Two bosons in a one-dimensional trap with a point barrier

Two identical bosons A of mass 1 move on a continuous line, each in a harmonic trap with ħ = ω = 1, at whose centre sits a fixed point barrier B. Pairs repel by gδ(x − x′), with g(AA) = 1 and g(AB) = 3. E is the lowest level of even parity.

Bounds are rounded outwards (lower ones down, upper ones up). Gaps come from the printed numbers.

In mass-scaled coordinates this is a plane oscillator, where a pair of reduced mass μ makes a δ line of strength γ = g√μ: 1√(1/2) = 0.70711 for AA and 3√1 = 3.0000 for AB. Each ordering fills a wedge of angle φ, with cos²φ = (1/2) × 1/1² = 1/2 (45.00°) for AAB and φ = 90° for ABA. Free levels are 1, 3, 3, 5, 5, 5, 7, 7, …, and hard cores on all three pairs give 1 + 180°/90.00° in ABA, so 1 ≤ E ≤ 3.

In the free state with (0, 0) quanta along and across AA, √π V = 0.70711 + 2 × 3.0000 ≈ 6.707, so first order estimates 1 + 6.707/√π = 4.784, beyond even the hard-core value.

Weinstein weakens each line by letting it act on only n Hermite modes. With G their free resolvent, each negative eigenvalue of 1/γ + G(ε) is a level lifted above ε. Take ε = 2.23 and the mode exp(−x²/2), which leaves 1.73 for the motion across. On one line G = Γ(−0.615)/2Γ(−0.115) = 0.19952. Between lines √π G = Σⱼ C(2j, j) 4⁻ʲ cos²ʲφ/(2j + 1 − ε):
AA and AB: −1/1.23 + (1/4)/0.77 + (3/32)/2.77 + (5/128)/4.77 + (35/2048)/6.77 + …, so the whole series gives G = −0.24957
AB and the other AB: −1/1.23, so G = −0.45869.
On AA and the normalized sum of the AB modes (whose coupling to AA gains √2), 1/γ + G = [[1.41421 + 0.19952, −0.35295], [−0.35295, 0.33333 + 0.19952 − 0.45869]], with eigenvalues −0.0029 and 1.69. Of one free level under 2.23, none can stay, so E ≥ 2.23. At 2.28, [[1.659, −0.309], [−0.309, 0.138]] lifts zero of one, too few.

Rayleigh–Ritz with polynomials in each wedge's polar coordinates gives upper bounds. Gaps are relative to the shift from 1, about 1.54.
n | trial functions | lower | upper | gap | time
1 | 6 | 2.23 | 2.64 | 27% | 40 ms
2 | 15 | 2.510 | 2.544 | 2.2% | 50 ms
4 | 45 | 2.5366 | 2.5423 | 0.37% | 60 ms
8 | 91 | 2.5408 | 2.5423 | 0.097% | 90 ms
16 | 191 | 2.54180 | 2.54221 | 0.027% | 0.33 s
32 | 305 | 2.54208 | 2.54221 | 0.0084% | 0.99 s
So 2.54208 ≤ E ≤ 2.54221. Eight modes give 2.376 without AA (whose trial ⟨V⟩ is 0.084) and 1.306 without AB (whose trial ⟨V⟩ is 0.420).

The same methods enclose the other low levels of this symmetry.
level | free | bounds (lower at n = 8) | all cores hard
second | 3 | [3.31900, 3.31914] | 1 + 180°/45.00° ≈ 5.000 in AAB
third | 3 | [4.4192, 4.4235] | 3 + 180°/90.00° ≈ 5.000 in ABA
fourth | 5 | [5.27410, 5.27439] | 3 + 180°/45.00° ≈ 7.000 in AAB
fifth | 5 | [6.27380, 6.27445] | 5 + 180°/90.00° ≈ 7.000 in ABA
sixth | 5 | [6.3260, 6.3340] | 1 + 540°/90.00° ≈ 7.000 in ABA

Scaling all couplings:
g(AA), g(AB) | lower at n = 16 | upper
0.1, 0.3 | 1.336919 | 1.336935
0.5, 1.5 | 2.13052 | 2.13083
2, 6 | 2.79483 | 2.79513
10, 30 | 2.96232 | 2.96249